Temple and Schur bounds for Fe₄ as a triangle with a dangling site

All 4 sites are Fe³⁺ (s = 5/2). H = Σ J Sᵢ·Sⱼ over 4 bonds (model values, cm⁻¹):
J = 16 on 1–2
J = 11 on 3–4
J = 10 on 1–3, 2–3
Bound E(S), the lowest energy of total spin S, and find the ground state's spin.

Bounds are rounded outwards (lower ones down, upper ones up), and the squared elements w and the terms of Schur's sum are rounded up. Errors and differences come from the printed numbers.

With S(…) summing spins, H is H₀ = 16 S₁·S₂ + 10 S(1,2,4)·S₃ plus V = S₃·S₄. If S(1,2) and S(1,2,4) have spins a and b, H₀ has Kambe's levels ε = 8 a(a+1) − 5 b(b+1) + 5 S(S+1) − 183.75. Also S₃·S₄ ≥ −(5/2)×(5/2 + 1) = −8.75.

By Weyl, a sector's nth level is at least its nth ε − 8.75; ρ is this bound for n = 2. Its first Kambe state has ⟨H⟩ = η ≥ E, where each bond of V adds J × projection factors × the dot product of the groups it joins. V's squared elements w to other states follow from 6j symbols, and only nonzero ones are listed. Temple gives E ≥ η − Σw/(ρ − η) if η < ρ. The Schur complement gives E ≥ L if L < ρ and Σ w/(ε − 8.75 − L) ≤ η − L.

S = 1, 15 multiplets: (a, b) = (1, 7/2) at ε = −236.5, (0, 5/2) at −217.5, (2, 7/2) at −204.5, (1, 5/2) at −201.5, …
  η = −236.5 + 1×(5/7)×(−45/4) = −6847/28, between −244.53572 and −244.53571, and ρ = −226.25.
  To (1, 5/2) at −201.5: w < 0.6803
  Temple: E ≥ −244.53572 − 0.6803/18.28571 ≥ −244.5730.
  Schur: L = −244.5556 works, as 0.6803/34.3056 ≤ 0.01984 ≤ 0.01988.

S = 2, 21 multiplets: (a, b) = (2, 9/2) at ε = −229.5, (1, 7/2) at −216.5, (0, 5/2) at −197.5, (2, 7/2) at −184.5, …
  η = −229.5 + 1×(5/9)×(−55/4) = −8537/36, between −237.13889 and −237.13888, and ρ = −225.25.
  To (2, 7/2) at −184.5: w < 1.544
  Temple: E ≥ −237.13889 − 1.544/11.88888 ≥ −237.2688.
  Schur: L = −237.1741 works, as 1.544/43.9241 ≤ 0.03516 ≤ 0.03521.

Diagonalization certifies −244.5545226 ≤ E(1) ≤ −244.5545225. Errors from that upper end, relative to η − E ≈ −244.53571 + 244.5545225 = 0.0188125, with Schur and Ritz keeping the lowest Kambe states exactly:
  Weyl: ≥ −245.25 (3697%)
  Temple: ≥ −244.5730 (98.2%)
  1 to 3 states: ≥ −244.5556 (5.7%), ≤ −244.53571 (100%)
  5 states: ≥ −244.5545226 (<0.01%), ≤ −244.5545225 (<0.01%)

For other spins Weyl gives E(0) ≥ −236.25 from (0, 5/2), E(3) ≥ −215.25 from (3, 11/2), E(4) ≥ −176.25 from (4, 13/2), and no less for the rest. So S = 1 is lowest, by between −237.1741 + 244.5545225 = 7.3804225 and −237.13888 + 244.5545226 = 7.4156426 cm⁻¹.